Can HeH₄⁵⁺ as a pentagon hold together at any size?

Nuclei 1–5, of charges 1, 1, 2, 1, 1, are fixed in order around a regular pentagon of side a about the origin of the xy plane, with 1 on the x axis. An electron in ℝ³, at distances r₁, …, r₅ from them, has H = −½Δ − 1/r₁ − 1/r₂ − 2/r₃ − 1/r₄ − 1/r₅ in atomic units. Does its ground energy E(a), plus the nuclear repulsion, ever fall below He⁺'s −2? If the charges are multiplied by t, below which t* does some size fall under the scaled atom's −2t²?

Bounds are rounded outwards (lower ones down, upper ones up), with coefficients of −1/a² rounded up and sizes after "up to" rounded down. The gap comes from the printed bounds.

The point group C₂v makes the sites within {1,5} and {2,4} equivalent. The repulsion is u/a with u = 7/1 + 7/1.62, which with exact distances is between 11.3 and 11.4. So HeH₄⁵⁺ can be bound only where B = a(−2 − E) exceeds u.

Large a. For any vector field F, ‖∇ψ + Fψ‖² ≥ 0 shows that E is above the least value of W = potential + ½div F − ½F². Take F radial, of size Z(1 − r²/(0.5a)²), within 0.5a of each nucleus Z, and zero elsewhere. There the other charges Z′, at distances xa, attract by at most Φ/a + Gr/a², with Φ = Σ Z′/x and G = Σ Z′/(x(x − 0.5)). So W ≥ −Z²/2 − Φ/a − Gr/a² + (Z²r²/2 − 2Zr)/(0.5a)². Minimizing over r leaves −Z²/2 − Φ/a − (2 + 0.25G/Z)²/(0.5a²). Outside, W is harmonic, and it jumps up on leaving a sphere, so it is no lower. With exact distances and Φ and G rounded up, E is above the least of these:
site 1: Φ = 2/1 + 3/1.62 ≈ 3.86 and G = 2/(1×0.5) + 3/(1.62×1.12) ≈ 5.66, giving −0.5 − 3.86/a − 23.4/a²;
site 2: Φ = 3/1 + 2/1.62 ≈ 4.24 and G = 3/(1×0.5) + 2/(1.62×1.12) ≈ 7.11, giving −0.5 − 4.24/a − 28.6/a²;
site 3: Φ = 2/1 + 2/1.62 ≈ 3.24 and G = 2/(1×0.5) + 2/(1.62×1.12) ≈ 5.11, giving −2 − 3.24/a − 14/a².

Small a. E rises with a (Lieb–Simon) from the united atom's −18, so B ≤ u up to a = 11.3/16 ≥ 0.7. Birman–Schwinger floors carry that on. They keep 2 shells of Sturmians a site, and overstate the attraction by giving all later shells the next one's strength, 1/3:
E(0.7) ≥ −7.08 covers a ≤ 11.3/5.08, so up to 2.2.
E(2.2) ≥ −5.56 covers a ≤ 11.3/3.56, so up to 3.1.
From 3.1 on, the large-a formula gives B ≤ 8.9 ≤ 11.3. So no size of this HeH₄⁵⁺ is bound. With 1 shell the steps only get to 1.8. It takes 2 steps with 2 shells (40 ms) and 2 steps with 3 shells (30 ms).

Charges times t, at size a/t, have t² times the energy and t³ times the repulsion, so t* = sup B/u. (Below it the cluster beats one atom and bare nuclei, though it may still break up in other ways.) The floors below use 12 shells, or where starred Neumann bracketing with a sphere around each nucleus. Between rows E rises, and a²E lies above its chord, being a minimum of functions linear in a. That gives a ceiling on B throughout the stretch from the row before. The last column, from Gaussians, is uncertified.
a | E ≥ | B ≤ | B ≤, throughout | B ≈
0.25 | −11.71 | 2.43 | 2.93 | 2.43
0.5 | −8.314 | 3.16 | 3.16 | 3.16
0.75 | −6.534 | 3.41 | 3.41 | 3.40
1 | −5.457 | 3.46 | 3.48 | 3.45
1.25 | −4.753 | 3.45 | 3.48 | 3.43
1.5 | −4.270 | 3.41 | 3.45 | 3.39
2 | −3.680 | 3.36 | 3.46 | 3.31
2.5 | −3.348 | 3.37 | 3.43 | 3.28
3 | −3.141 | 3.43 | 3.45 | 3.26
4 | −2.906 | 3.63 | 3.70 | 3.24
5 | −2.788 | 3.94 | 3.96 | 3.24
6 | −2.727 | 4.37 | 4.37 | 3.24
7.5 | −2.636* | 4.77 | 4.81 | 3.24
10 | −2.441* | 4.41 | 4.96 | 3.24
Beyond 10, the large-a formula gives B ≤ 4.64. At a = 1 a Sturmian trial function has E ≤ −5.445, so B reaches 3.44. The ceiling 4.96 comes from 7.5 ≤ a ≤ 10, where B is really about 3.24, so most of the slack there is in the floors. So 3.44/11.4 ≤ t* ≤ 4.96/11.3, or t* is in [0.301, 0.439], a gap of 46% of the lower end.